Interstitial ordering on the ABC-stacked triangular lattice, with V₁, V₂ and V₄

The infinite ABC-stacked triangular lattice consists of the integer points (x, y, z) with x − y ≡ z mod 3, with metric R² = x² + xy + y² + 4z². Each site has an occupation n = 0 or 1, and H = Σ V nᵢnⱼ, counting each pair once, with couplings labelled by symmetry class. The particles model guest atoms in the galleries of a layered oxide, ignoring any lower symmetry of the host.

class | R² | example | pairs per site
1 | 3 | (0,0,0) to (1,1,0) | 3
2 | 5 | (0,0,0) to (1,0,1) | 3
4 | 9 | (0,0,0) to (3,0,0) | 3

Bound the least energy per site E₀ at each filling θ from 0 to 1/2, for (V₁, V₂, V₄) = (6, 4, 5), (4, −1, 1), (4, 2, 1) and (3, 1, −1).

With spatial averages θ = ⟨n⟩ and P = ⟨nᵢnⱼ⟩, the energy per site is E = 3V₁P₁ + 3V₂P₂ + 3V₄P₄. An inequality that holds in every state of a small cluster can be averaged over all the cluster's symmetry images. That makes it a linear constraint on these moments in any configuration, periodic or not. Below, a, b, c, … are the values on a cluster's sites, in order, and brackets give the classes of their pairs. Coexisting domains of two structures attain the chord between their points (θ, E). Kanamori's method proves a chord to be E₀ by writing E minus the chord as a sum of nonnegative terms.

For (6, 4, 5), E = 18P₁ + 12P₂ + 15P₄. A search of periodic cells suggests these structures, with moments (θ, P₁, P₂, P₄):
I: the empty lattice; (0, 0, 0, 0); E = 0
II: particles only at (0,0,0), with periods (2,0,−1), (2,−2,1), (0,2,1) (4-site cell); (1/4, 0, 0, 0); E = 0
III: particles only where 4x + 2y − z ≡ 0 mod 9 (3-site cell); (1/3, 1/9, 0, 0); E = 2
IV: particles only where y ≡ 0 mod 2 (2-site cell); (1/2, 1/6, 1/6, 1/6); E = 15/2

Chord I–II is exact, as E = 18P₁ + 12P₂ + 15P₄ ≥ 0.
On the centred triangle a (0,0,0), b (3,0,0), c (1,1,0), d (0,3,0) [ac, bc, cd in class 1; ab, ad, bd in 4], the integer N = a+b+c+d has ⟨N⟩ = 4θ and ⟨N²⟩ = 4θ + 6P₁ + 6P₄, so (N−1)(N−2) ≥ 0 gives L₁ = 1 − 4θ + 3P₁ + 3P₄ ≥ 0.
On the tetrahedron a (2,−1,0), b (0,0,0), c (1,1,0), d (1,0,1) [ab, ac, bc in 1; ad, bd, cd in 2], N = a+b+c+d has ⟨N⟩ = 4θ and ⟨N²⟩ = 4θ + 6P₁ + 6P₂, so (N−1)(N−2) ≥ 0 gives L₂ = 1 − 4θ + 3P₁ + 3P₂ ≥ 0.
Chord II–III is exact, as E − (24θ − 6) = 5L₁ + L₂ + 9P₂ ≥ 0.
On (0,0,0), (3,0,0), (0,3,0) [all pairs in class 4], (a+b+c−1)(a+b+c−2) ≥ 0 gives L₃ = 1 − 3θ + 3P₄ ≥ 0.
Chord III–IV is exact, as E − (33θ − 9) = 2L₁ + 4L₂ + 3L₃ ≥ 0.

So at chemical potential μ the ground state has θ = 1/4 for 0 < μ < 24 and θ = 1/3 for 24 < μ < 33. A linear program at fixed θ also bounds E₀, starting from the range that the one-site moment leaves each term alone (Fréchet's inequalities). The table gives its bound at the θ of II, III and IV as larger clusters are admitted, and the worst gap there, relative to the 15/4 by which IV beats a random arrangement with the same θ, which has E = 45/4.

θ | 1/4 | 1/3 | 1/2 | gap
each term alone (Fréchet) | 0 | 0 | 0 | 200%
plus L on ≤ 3 sites | 0 | 0 | 5/2 | 133%
plus L on ≤ 4 sites | 0 | 2 | 15/2 | 0

For (4, −1, 1), E = 12P₁ − 3P₂ + 3P₄. The candidates are:
I: θ = 0, E = 0
V: particles only at (0,0,0), with periods (1,0,1), (3,−2,−1), (1,2,−1) (4-site cell); (1/4, 0, 1/12, 0); E = −1/4
VI: particles only where x + z ≡ 0 mod 2 (2-site cell); (1/2, 1/6, 1/3, 1/6); E = 3/2

On the sites of L₂, N = a+b+c−d has ⟨N⟩ = 2θ and ⟨N²⟩ = 4θ + 6P₁ − 6P₂, so N(N−1) ≥ 0 gives L₄ = θ + 3P₁ − 3P₂ ≥ 0.
Chord I–V is exact, as E + θ = L₄ + 9P₁ + 3P₄ ≥ 0.
On the rhombus a (2,−1,0), b (0,0,0), c (3,0,0), d (1,1,0) [ab, ac, ad, bd, cd in 1; bc in 4], N = a+b+c+d has ⟨N⟩ = 4θ and ⟨N²⟩ = 4θ + 10P₁ + 2P₄, so (N−1)(N−2) ≥ 0 gives L₅ = 1 − 4θ + 5P₁ + P₄ ≥ 0.
Chord V–VI is exact, as E − (7θ − 2) = (1/2)L₁ + L₄ + (3/2)L₅ ≥ 0.
So θ = 1/4 for −1 < μ < 7. At θ = 1/2 the linear program's bound, with Fréchet's inequalities always kept, drops from 3/2 to 1 without L₄ and 1 without L₅. No other single L matters there.

For (4, 2, 1), E = 12P₁ + 6P₂ + 3P₄. The candidates are:
I: θ = 0, E = 0
II: θ = 1/4, E = 0
IV: θ = 1/2, E = 7/2

Chord I–II is exact, as E = 12P₁ + 6P₂ + 3P₄ ≥ 0.
Chord II–IV is exact, as E − (14θ − 7/2) = (3/4)L₁ + 2L₂ + (3/4)L₅ ≥ 0.
So θ = 1/4 for 0 < μ < 14. At θ = 1/2 the linear program's bound drops from 7/2 to 5/2 without L₂ and 13/4 without L₅. No other single L matters there.

For (3, 1, −1), E = 9P₁ + 3P₂ − 3P₄. The candidates are:
I: θ = 0, E = 0
VII: particles only where 2x + z ≡ 0 mod 6 (6-site cell); (1/6, 0, 0, 1/6); E = −1/2
VIII: particles only where y ≡ 0 mod 3 (3-site cell); (1/3, 0, 1/9, 1/3); E = −2/3
IX: particles only where 2x + z ≡ 0, 1, 4 mod 6 (6-site cell); (1/2, 1/6, 2/9, 1/2); E = 2/3

On (0,0,0), (3,0,0) [in class 4], L₆ = ⟨b(1−a)⟩ = θ − P₄ ≥ 0.
Chord I–VII is exact, as E + 3θ = 3L₆ + 9P₁ + 3P₂ ≥ 0.
On a (0,0,0), b (1,1,0), c (−1,2,0), d (0,3,0), e (1,0,1), f (−1,1,1), g (0,2,1), add these lines, whose means follow the arrows:
  2a − (b + c + e + f + g) → −3θ
  ab + ac + bc + ef + eg + fg → 6P₁
  3dg + ae + af + be + bg + cf + cg → 9P₂
  −3ad → −3P₄
  bf + ce − 2ag → 0, in a further class 3, with R² = 8
Over 2⁷ states the least sum is −1, so L₇ = 1 − 3θ + 6P₁ + 9P₂ − 3P₄ ≥ 0.
Chord VII–VIII is exact, as E − (−θ − 1/3) = 2L₆ + (1/3)L₇ + 7P₁ ≥ 0.
On (2,−1,0), (0,0,0), (1,1,0) [all pairs in class 1], (a+b+c−1)(a+b+c−2) ≥ 0 gives L₈ = 1 − 3θ + 3P₁ ≥ 0.
On the sites of L₇, add:
  a − 2(b + c + e + f + g) → −9θ
  ab + ac + bc + ef + eg + fg → 6P₁
  3dg + ae + af + be + bg + cf + cg → 9P₂
  −3ad → −3P₄
  bf + ce − 2ag → 0, in class 3
Over 2⁷ states the least sum is −3, so L₉ = 1 − 3θ + 2P₁ + 3P₂ − P₄ ≥ 0.
Chord VIII–IX is exact, as E − (8θ − 10/3) = 2L₆ + (7/3)L₈ + L₉ ≥ 0.
So θ = 1/6 for −3 < μ < −1 and θ = 1/3 for −1 < μ < 8.

The searches whose results were kept took 0.2 s, with candidate clusters and inequalities already listed.